Magnetization curves of an Ising model on the trillium lattice, with J₁, J₃ and J₄

The infinite trillium lattice has sites (2,1,−1), (0,0,0), (−1,2,1), (1,−1,2), repeated with periods (4,0,0), (0,4,0) and (0,0,4), with metric R² = x² + y² + z². Each site has a spin σ = ±1, and H = Σ J σᵢσⱼ, counting each pair once, with couplings labelled by symmetry class.

class | R² | example | pairs per site
1 | 6 | (2,1,−1) to (0,0,0) | 3
3 | 16 | (0,0,0) to (4,0,0) | 3
4 | 22 | (0,0,0) to (−3,3,2) | 3

Bound the least energy per site E₀ at each magnetization M from 0 to 1, for (J₁, J₃, J₄) = (5, −2, −2) and (5, −2, 2).

With spatial averages M = ⟨σ⟩ and C = ⟨σᵢσⱼ⟩, the energy per site is E = 3J₁C₁ + 3J₃C₃ + 3J₄C₄. An inequality that holds in every state of a small cluster can be averaged over all the cluster's symmetry images. That makes it a linear constraint on these moments in any configuration, periodic or not. Below, a, b, c, … are the values on a cluster's sites, in order, and brackets give the classes of their pairs. Coexisting domains of two structures attain the chord between their points (M, E). Kanamori's method proves a chord to be E₀ by writing E minus the chord as a sum of nonnegative terms.

For (5, −2, −2), E = 15C₁ − 6C₃ − 6C₄. A search of periodic cells suggests these structures, with moments (M, C₁, C₃, C₄):
I: σ = +1 only where z ≡ 0 mod 3 (12-site cell); (−1/3, −1/3, 5/9, 5/9); E = −35/3
II: σ = −1 only where z ≡ 0 mod 3 (12-site cell); (1/3, −1/3, 5/9, 5/9); E = −35/3
III: σ = +1 everywhere; (1, 1, 1, 1); E = 3

On the equilateral triangle a (−2,1,−1), b (0,0,0), c (−1,2,1) [all pairs in class 1], ⟨(a+b+c)²⟩ = 3 + 6C₁ ≥ 1, as the sum is odd, so L₁ = 1 + 3C₁ ≥ 0.
On the tetrahedron a (1,3,−2), b (4,0,0), c (0,0,0), d (0,4,0) [da in class 1; bc, cd in 3; ab in 4], one of a = b, b = c, c = d, d ≠ a must fail. Their failure rates obey (1 − C₄)/2 + 2(1 − C₃)/2 + (1 + C₁)/2 ≥ 1, or L₂ = 2 + C₁ − 2C₃ − C₄ ≥ 0.
On the tetrahedron a (0,0,0), b (4,0,0), c (1,3,2), d (−2,1,−1) [da in 1; ab in 3; bc, cd in 4], one of a = b, b = c, c = d, d ≠ a must fail. Their failure rates obey (1 − C₃)/2 + 2(1 − C₄)/2 + (1 + C₁)/2 ≥ 1, or L₃ = 2 + C₁ − C₃ − 2C₄ ≥ 0.
Chord I–II is exact, as E + 35/3 = (11/3)L₁ + 2L₂ + 2L₃ ≥ 0.
On (2,1,−1), (0,0,0) [in class 1], L₄ = ⟨(1−a)(1−b)⟩ = 1 − 2M + C₁ ≥ 0.
Chord II–III is exact, as E − (22M − 19) = 2L₂ + 2L₃ + 11L₄ ≥ 0.

So in a field, with energy E − hM, M = 1/3 for 0 < h < 22 and M = 1 for h > 22. A linear program at fixed M also bounds E₀, starting from the range that the one-site moment leaves each term alone (Fréchet's inequalities). The table gives its bound at the M of II as larger clusters are admitted, and the gap there, relative to the 12 by which II beats a random arrangement with the same M, which has E = 1/3.

M | 1/3 | gap
each term alone (Fréchet) | −17 | 44%
plus L on ≤ 3 sites | −17 | 44%
plus L on ≤ 4 sites | −35/3 | 0

For (5, −2, 2), E = 15C₁ − 6C₃ + 6C₄. The candidates are:
IV: σ = −1 only where x ≡ 1 mod 2 (4-site cell); (0, −1/3, 1, −1/3); E = −13
V: σ = −1 only where x ≡ 1 mod 4 (4-site cell); (1/2, 0, 1, 0); E = −6
III: M = 1, E = 15

On (1,3,−2), (0,0,0), (4,0,0) [ab in a further class 2, with R² = 14; bc in 3; ac in 4], (a−b+c)² ≥ 1 gives 1 − C₃ + C₄ − C₂ ≥ 0. On the tetrahedron a (−2,1,−1), b (0,0,0), c (−1,2,1), d (1,−1,2) [ab, ac, bc, bd in 1; cd in 2; ad in 4], ⟨(a+b+c+d−1)²⟩ = 5 − 8M + 8C₁ + 2C₄ + 2C₂ ≥ 1, so 2 − 4M + 4C₁ + C₄ + C₂ ≥ 0. Adding these two cancels C₂ and leaves L₅ = 3 − 4M + 4C₁ − C₃ + 2C₄ ≥ 0.
Chord IV–V is exact, as E − (14M − 13) = L₂ + (7/2)L₅ + (1/2)(1 − C₃) ≥ 0.
On (0,0,0), (−3,3,2) [in class 4], L₆ = ⟨(1−a)(1−b)⟩ = 1 − 2M + C₄ ≥ 0.
Chord V–III is exact, as E − (42M − 27) = 15L₄ + 6L₆ + 6(1 − C₃) ≥ 0.
So M = 0 for 0 < h < 14, M = 1/2 for 14 < h < 42 and M = 1 for h > 42. At M = 0 the linear program's bound, with Fréchet's inequalities always kept, drops from −13 to −17 without L₅. No other single L matters there.

The searches whose results were kept took 0.07 s, with candidate clusters and inequalities already listed.